Free energy of the spin-½ Heisenberg antiferromagnet in a field on the body-centred cubic lattice with two types of bond at T = 6

The infinite body-centred cubic lattice has a site at each integer (x,y,z). Sites that differ by (1,0,0) or (0,1,0) share a bond of type 1, and those that differ by (0,0,1) or (1,1,1) share a bond of type 2. Each site has Pauli matrices σ = (X, Y, Z), and H is the sum of σᵢ·σⱼ over bonds of type 1, (1/2) σᵢ·σⱼ over bonds of type 2 and −2 Zᵢ over sites. Bound f = −T ln tr e^(−H/T) per site.

Bounds are rounded outwards (lower ones down, upper ones up). Gaps and their scale Δ come from the printed numbers, and Δ is rounded up.

Cover the lattice with copies of a tile of N sites. The product of their Gibbs states gives Nf ≤ −T ln tr e^(−H_tile/T) + ⟨cut bonds⟩ (Gibbs–Bogoliubov).

The tile 1 = (0,−1,0), 2 = (0,0,0), repeated by (1,0,0), (0,2,0) and (0,0,1), has these levels, with Sᶻ = ΣZᵢ/2.
total spin 0: −3
total spin 1: 1
These are without the field, which adds −4 Sᶻ.
The trace is 2e^(1/2) + e^(−1/6) + e^(−5/6) ≈ 4.5785, and the cut bonds add 0.3516, so f ≤ −4.3883.

The tile 1 = (0,−1,0), 2 = (0,0,0), 3 = (0,1,0), repeated by (1,0,0), (0,3,0) and (0,0,1), has these levels.
total spin 1/2: −4, 0
total spin 3/2: 2
These are without the field, which adds −4 Sᶻ.
The trace is e^(1) + e^(2/3) + 2e^(1/3) + 1 + e^(−1/3) + e^(−2/3) + e^(−4/3) ≈ 9.9508, and the cut bonds add 0.4615, so f ≤ −4.4414.

The tile 1 = (0,0,0), 2 = (1,0,0), 3 = (0,1,0), 4 = (1,1,0), repeated by (2,0,0), (0,2,0) and (0,0,1), has these levels.
total spin 0: −8, 0
total spin 1: −4, 0 (×2)
total spin 2: 4
These are without the field, which adds −4 Sᶻ.
The trace is 2e^(4/3) + 4e^(2/3) + 5 + 3e^(−2/3) + e^(−4/3) + e^(−2) ≈ 22.317, and the cut bonds add 0.4034, so f ≤ −4.5571.

The tile 1 = (0,−1,0), 2 = (1,−1,0), 3 = (0,0,0), 4 = (1,0,0), 5 = (0,1,0), 6 = (1,1,0), repeated by (2,0,0), (0,3,0) and (0,0,1), has these levels.
total spin 0: the characteristic polynomial has the factor E³ + 15E² + 27E − 51, and the levels are −12.518, −5, −3.611, −1, 1.128
total spin 1: the characteristic polynomial has the factor E⁴ + 10E³ − 8E² − 138E + 7, and the levels are −9.241, −2 − √17, −5, −4.296, −3, 0.051, 1, −2 + √17, 3.486
total spin 2: −3, 1 (×2), 3, 5
total spin 3: 7
These are without the field, which adds −4 Sᶻ.
With them unrounded, the trace is e^(2.21) + e^(2.09) + e^(11/6) + e^(1.69) + e^(1.54) + … ≈ 109.06, and the cut bonds add 0.5242, so f ≤ −4.6045.

These are the bounds from the tiles found to keep the most squared coupling, with times that leave out that search.
N | bonds kept | f ≤ | time
2 | 1 of 8 | −4.3883 | 0.01 s
3 | 2 of 12 | −4.4414 | 0.01 s
4 | 4 of 16 | −4.5571 | 0.02 s
6 | 7 of 24 | −4.6045 | 0.03 s
8 | 10 of 32 | −4.6287 | 0.06 s
9 | 12 of 36 | −4.6508 | 0.09 s
11 | 15 of 44 | −4.6582 | 0.6 s
12 | 17 of 48 | −4.6745 | 2 s

Now order the sites by z, then y, then x. Give each a shield, a few earlier sites, and let h be its bonds to earlier sites plus its field. By strong subadditivity, f is at least the mean over sites of ⟨h⟩ − T[S(site and shield) − S(shield)]. Each term alone is at least −T ln λmax(R), where R is e^(−h/T) traced over the site.
(0,0,0) has the earlier neighbours (−1,0,0), (0,−1,0), (0,0,−1), (−1,−1,−1), and R spans 2.056 to 2.953. Its shield then grows by (1,−1,0).
So −6 ln(2.953) gives f ≥ −6.50. The Markov entropy decomposition instead minimizes that mean over density matrices that agree wherever their images under H's symmetries overlap, with shields grown to k sites. Its gap to the best tiling's f ≤ −4.6745 is given relative to Δ = 1.14, the most that the best lower bound lets f lie below −T ln 2.
k | unknown averages | f ≥ | gap/Δ | time
4 | 93 | −5.4534 | 68% | 0.2 s
5 | 476 | −5.2966 | 55% | 2 s

These are some uncertified averages in the density matrices that attain those bounds, with a dash where none of them holds the sites.
average | k = 4 | k = 5
⟨XX⟩ on (0,0,0), (1,0,0) | −0.266 | −0.237
⟨ZZ⟩ on (0,0,0), (1,0,0) | −0.229 | −0.204
⟨XX⟩ on (0,0,0), (0,0,1) | −0.233 | −0.221
⟨ZZ⟩ on (0,0,0), (0,0,1) | −0.193 | −0.185
⟨Z⟩ on (0,0,0) | 0.126 | 0.129
⟨ZZ⟩ on (0,0,0), (1,−1,0) | 0.313 | 0.156
⟨ZZ⟩ on (−1,0,0), (0,0,−1) | 0.305 | 0.274
⟨ZZ⟩ on (−1,0,0), (−1,−1,−1) | 0.305 | 0.274
⟨ZZ⟩ on (−1,0,0), (1,−1,0) | – | −0.291

For comparison, the high-temperature series −T ln 2 − (23/4)T⁻¹ + (39/4)T⁻² − (4843/96)T⁻³ is no bound. It is set beside the bounds on f here.
T | k = 4 ≥ | tiles ≤ | series
24 | −16.991 | −16.791 | −16.862
12 | −9.006 | −8.606 | −8.758
6 | −5.454 | −4.674 | −5.080
3 | −4.343 | −2.972 | −4.781
3/2 | −4.366 | −2.425 | −15.487